Ground-state phase diagram of the hard-core lattice gas on the checkerboard lattice

The infinite checkerboard lattice consists of the integer points (x, y) with x + y odd, with metric R² = x² + y². Only symmetries that also keep the grid of points with x and y both even count. Each site has an occupation n = 0 or 1, and H = Σ V nᵢnⱼ − Σ μ nᵢ, counting each pair once, with couplings labelled by symmetry class. No two particles may form a pair of class 1 or 2.

class | R² | example | pairs per site
1 | 2 | (1,0) to (0,1) | 2
2 | 4 | (−1,0) to (1,0) | 1
2′ | 4 | (0,1) to (2,1) | 1
3 | 8 | (−1,0) to (1,2) | 2
5 | 16 | (−3,0) to (1,0) | 1

Bound the ground-state energy per site, E₀, for all real V₂′, V₃, V₅ and μ.

With spatial averages θ = ⟨n⟩ and P = ⟨nᵢnⱼ⟩, the energy per site is E = −μθ + V₂′P₂′ + 2V₃P₃ + V₅P₅. An inequality that holds in every state of a small cluster can be averaged over all the cluster's symmetry images. That makes it a linear constraint on these moments in any configuration, periodic or not. Below, a, b, c, … are the values on a cluster's sites, in order, and brackets give the classes of their pairs.

On the pair a (−3,0), b (1,0) [in class 5], L₁ = ⟨b(1−a)⟩ = θ − P₅ ≥ 0.
On the right triangle a (−1,0), b (1,0), c (1,2) [ab excluded; bc in class 2′; ac in 3], the integer N = a+b−c has ⟨N⟩ = θ and ⟨N²⟩ = 3θ − 2P₂′ − 2P₃, so N(N−1) ≥ 0 gives L₂ = θ − P₂′ − P₃ ≥ 0.
On a (−1,0), b (1,0), c (3,0), d (1,2) [ab, bc excluded; bd in 2′; ad, cd in 3; ac in 5], N = a+b+c−d has ⟨N⟩ = 2θ and ⟨N²⟩ = 4θ − 2P₂′ − 4P₃ + 2P₅, so N(N−1) ≥ 0 gives L₃ = θ − P₂′ − 2P₃ + P₅ ≥ 0.
On a (0,−1), b (−1,0), c (1,0), d (3,0), e (0,1), f (2,1) [ab, ac, ae, bc, be, cd, ce, cf, df excluded; ef in 2′; af in 3; ad, bf, de in a further class 4, with R² = 10; bd in 5], L₄ = ⟨2f(1−a)(1−b)(1−e) + (1−a)(1−b)(1−c)(1−d)(1−e)⟩ = 1 − 3θ − 2P₂′ − 2P₃ + P₅ ≥ 0.
On a (0,−1), b (2,−1), c (−1,0), d (1,0), e (3,0), f (0,1), g (2,1), add these lines, whose means follow the arrows:
  −(a + b + d + f + g) → −5θ
  ab + fg → 2P₂′
  ag + bf → 2P₃
  −ce → −P₅
Over 17 allowed states the least sum is −1, so L₅ = 1 − 5θ + 2P₂′ + 2P₃ − P₅ ≥ 0.
On a (0,−1), b (2,−1), c (−1,0), d (1,0), e (3,0), f (0,1), g (2,1), k (1,2), add:
  c + e − 2(a + b + d + f + g + k) → −10θ
  2(ab + dk + fg) → 6P₂′
  2(ag + bf) + ck + ek → 6P₃
  −4ce → −4P₅
  2(ak + bk) − (ae + bc + cg + ef) → 0, in class 4
Over 27 allowed states the least sum is −2, so L₆ = 1 − 5θ + 3P₂′ + 3P₃ − 2P₅ ≥ 0.
On a (0,−1), b (2,−1), c (−1,0), d (1,0), e (3,0), f (0,1), g (2,1), k (−1,2), l (1,2), m (0,3), add:
  b + k − (e + m) → 0
  −(dl + fg) − 2(ab + ck) → −6P₂′
  −(ag + cl) − 2(bf + dk) → −6P₃
  am + ce → 2P₅
  em − bk → 0, in a further class 6, with R² = 18
Over 53 allowed states the least sum is −1, so L₇ = 1 − 6P₂′ − 6P₃ + 2P₅ ≥ 0.
On the sites of L₇, add:
  e + m − (b + d + f + g + k + l) → −4θ
  ab + ck + dl + fg → 4P₂′
  ag + bf + cl + dk → 4P₃
  −2(am + ce) → −4P₅
  bl + gk − (dm + ef) → 0, in class 4
  bk − em → 0, in class 6
Over 53 allowed states the least sum is −1, so L₈ = 1 − 4θ + 4P₂′ + 4P₃ − 4P₅ ≥ 0.
On the sites of L₇, add:
  g + l − (e + m) → 0
  −(ab + ck) − 2(dl + fg) → −6P₂′
  −(bf + dk + el + gm) − 2(ag + cl) → −8P₃
  2(am + ce) → 4P₅
  ak + bc − (bl + gk) → 0, in class 4
  em − bk → 0, in class 6
Over 53 allowed states the least sum is −1, so L₉ = 1 − 6P₂′ − 8P₃ + 4P₅ ≥ 0.

These, with the obvious P₂′ ≥ 0, P₃ ≥ 0 and P₅ ≥ 0, enclose a polytope with 10 vertices. As E is linear, its least value at a vertex bounds E₀ from below.

vertex | k with Lₖ = 0 | θ | P₂′ | P₃ | P₅ | E
I | 1, 2, 3 | 0 | 0 | 0 | 0 | 0
II | 1, 2, 4, 5, 6, 7, 8 | 1/4 | 1/4 | 0 | 1/4 | (V₂′ + V₅ − μ)/4
III | 1, 2, 3, 4, 5, 6, 7, 8, 9 | 1/4 | 0 | 1/4 | 1/4 | (2V₃ + V₅ − μ)/4
IV | 2, 3, 7, 9 | 1/6 | 1/6 | 0 | 0 | (V₂′ − μ)/6
V | 3, 4, 5, 9 | 1/4 | 0 | 1/8 | 0 | (V₃ − μ)/4
VI | 1, 8 | 1/8 | 0 | 0 | 1/8 | (V₅ − μ)/8
VII | 5, 6 | 1/5 | 0 | 0 | 0 | −μ/5
VIII | 6, 8 | 1/6 | 0 | 0 | 1/12 | (V₅ − 2μ)/12
IX | 4, 5 | 1/4 | 1/8 | 0 | 0 | (V₂′ − 2μ)/8
X | 4, 7, 9 | 2/9 | 1/6 | 0 | 0 | (3V₂′ − 4μ)/18

Periodic structures realize these:
I: the empty lattice.
II: particles only where y ≡ 1 mod 4 (4-site cell).
III: particles only at (1,0), with periods (2,2), (2,−2) (4-site √2×√2 cell).
IV: particles only where y ≡ 1 mod 6 (6-site cell).
V: particles only where 3x + y ≡ 1 mod 8 (8-site cell).
VI: particles only at (1,0), with periods (4,0), (0,4) (8-site 2×2 cell).
VII: particles only where 2x − y ≡ 0 mod 5 (10-site √5×√5 cell).
VIII: particles only where 3x + y ≡ 1 mod 12 (12-site cell).
IX: particles only at (3,0), (−2,1), (0,1), (3,2), with periods (4,4), (4,−4) (16-site 2√2×2√2 cell).
X: particles only at (0,1), (2,1), (4,1), (−1,4), with periods (6,0), (0,6) (18-site 3×3 cell).

As all 10 are realized, the bound is always exact. A realized vertex is a ground state wherever no adjacent vertex (in brackets) is lower, for example:
VIII: 3V₂′ + 2V₅ ≥ μ (II), 6V₃ + 2V₅ ≥ μ (III), V₅ + μ ≥ 0 (VI), 5V₅ + 2μ ≤ 0 (VII).
IX: V₂′ + 2V₅ ≥ 0 (II), 2V₃ ≥ V₂′ (V), 2μ ≥ 5V₂′ (VII), 3V₂′ + 2μ ≥ 0 (X).
X: 3V₂′ + 9V₅ ≥ μ (II), 18V₃ + 9V₅ ≥ 6V₂′ + μ (III), μ ≥ 0 (IV), 9V₃ ≥ 6V₂′ + μ (V), 3V₂′ + 2μ ≤ 0 (IX).

The last table starts from the box in which each moment has its own range, and admits the Lₖ by cluster size. It counts the region's vertices and those that a structure realizes. The searches whose results were kept took 0.3 s, with candidate clusters and inequalities already listed.

inequalities | vertices | realized | relative volume
none | 16 | 1 | 3870
up to 2 sites | 12 | 1 | 1930
up to 3 sites | 7 | 1 | 483
up to 4 sites | 7 | 1 | 403
up to 6 sites | 7 | 4 | 2.69
up to 7 sites | 8 | 6 | 1.09
up to 8 sites | 8 | 6 | 1.04
up to 10 sites | 10 | 10 | 1.00